First stop band of a dielectric stack of five layers

An infinite stack of period 1 has thicknesses d = 0.35, 0.05, 0.1, 0.1 and 0.4 and permittivities ε = 1, 16, 5, 16 and 3. Let ν be the period over the vacuum wavelength, and λ = (2πν)². At normal incidence −(p u′)′ = λ w u, with p = 1 and w = ε. Bound the edges ν₁ and ν₂ of the first gap.

Bounds are rounded outwards (lower ones down, upper ones up). Percentages come from the printed numbers, and those after “at least” are rounded down.

The edges are the two lowest antiperiodic eigenvalues λⱼ = 1/xⱼ, and by Hadamard's theorem the period's transfer matrix has (2 + tr T)/4 = Π(1 − λxⱼ). A layer with r = d/p, m = wd and φ² = λrm multiplies (u, pu′) by [[cos φ, r sin φ/φ], [−λm sin φ/φ, cos φ]]. The running product T is a power series with exact rational coefficients, shown here cut short and rounded:

through layer | r | m | T₁₁ | T₁₂ | T₂₁ | T₂₂
1 | 0.35 | 0.35 | 1 − 0.06125λ + 0.00062526λ² | 0.35 − 0.0071458λ | −0.35λ + 0.0071458λ² | 1 − 0.06125λ + 0.00062526λ²
2 | 0.05 | 0.8 | 1 − 0.09875λ + 0.0023909λ² | 0.4 − 0.017542λ | −1.15λ + 0.068479λ² | 1 − 0.36125λ + 0.0095003λ²
3 | 0.1 | 0.5 | 1 − 0.23875λ + 0.012770λ² | 0.5 − 0.0645λ | −1.65λ + 0.15077λ² | 1 − 0.58625λ + 0.029073λ²
4 | 0.1 | 1.6 | 1 − 0.48375λ + 0.052414λ² | 0.6 − 0.16579λ | −3.25λ + 0.70744λ² | 1 − 1.4663λ + 0.20157λ²
5 | 0.4 | 1.2 | 1 − 2.0238λ + 0.56509λ² | 1 − 0.92829λ | −4.45λ + 2.1639λ² | 1 − 2.4263λ + 0.81962λ²

The full, unrounded product has
(2 + tr T)/4 ≈ 1 − 1.1125 λ + 0.346178 λ² − 0.0422062 λ³ + 0.00270000 λ⁴ − 0.000106169 λ⁵ + …

The xⱼ are the Green's operator's eigenvalues, all positive, and Newton's identities give its traces sₙ = Σ xⱼⁿ:
s₁ = Σr Σm/4 = 1×4.45/4 = 1.1125
s₂ ≈ 1.1125 s₁ − 0.346178 × 2 ≈ 0.545300
s₃ ≈ 1.1125 s₂ − 0.346178 s₁ + 0.0422062 × 3 ≈ 0.348142
s₄ ≈ 1.1125 s₃ − 0.346178 s₂ + 0.0422062 s₁ − 0.00270000 × 4 ≈ 0.234692
s₅ ≈ 1.1125 s₄ − 0.346178 s₃ + 0.0422062 s₂ − 0.00270000 s₁ + 0.000106169 × 5 ≈ 0.161118

Since x₁ ≤ s₁, ν₁ ≥ 0.150 (Lyapunov, Krein). The ratio sₙ/sₙ₋₁ bounds x₁ from below, being a weighted mean of the xⱼ. Likewise the roots of (s₃ − xs₂)(s₅ − xs₄) = (s₄ − xs₃)² are Ritz values, and bound x₁ and x₂ from below. From these s₂ to s₅, x² − 0.90801x + 0.14932 ≈ 0, so x₁ ≥ 0.69233 and x₂ ≥ 0.215. Each leaves less of s₅ for the other: x₁⁵ + x₂⁵ ≤ s₅, with x₂ ≤ x₁, gives x₁ ≤ 0.69372 and x₂ ≤ 0.291. The exact traces confirm all four. Without rounding, in terms of ν = 1/(2π√x), and ending at other traces, against a true gap of about 0.13085 (uncertified, from the roots of 2 + tr T):

last trace | ν₁ | ν₂ | share of the gap proved
1 | ≥ 0.150 | ≥ 0.213 | none
2 | [0.185, 0.228] | ≥ 0.220 | none
3 | [0.1897, 0.1992] | ≥ 0.238 | 29.7%
4 | [0.1907, 0.1928] | [0.261, 0.479] | 52.1%
5 | [0.19108, 0.19128] | [0.295, 0.343] | 79.3%
6 | [0.191131, 0.191147] | [0.314, 0.326] | 93.9%
7 | [0.1911351, 0.1911364] | [0.3200, 0.3229] | 98.5%
8 | [0.1911354, 0.1911356] | [0.32153, 0.32218] | 99.7%
9 | [0.1911354, 0.1911356] | [0.32188, 0.32203] | 99.9%

Nine traces take 32 ms and forbid 0.1911356 < ν < 0.32188, a band 51% as wide as its central frequency. By their upper bounds, the two edges supply at least 62% and 21% of s₁, and 95% and 4.1% of s₃. The travel time is Σ√(rm) ≈ 0.350 + 0.200 + 0.224 + 0.400 + 0.693, so Bragg's condition gives ν ≈ 0.268, inside the gap.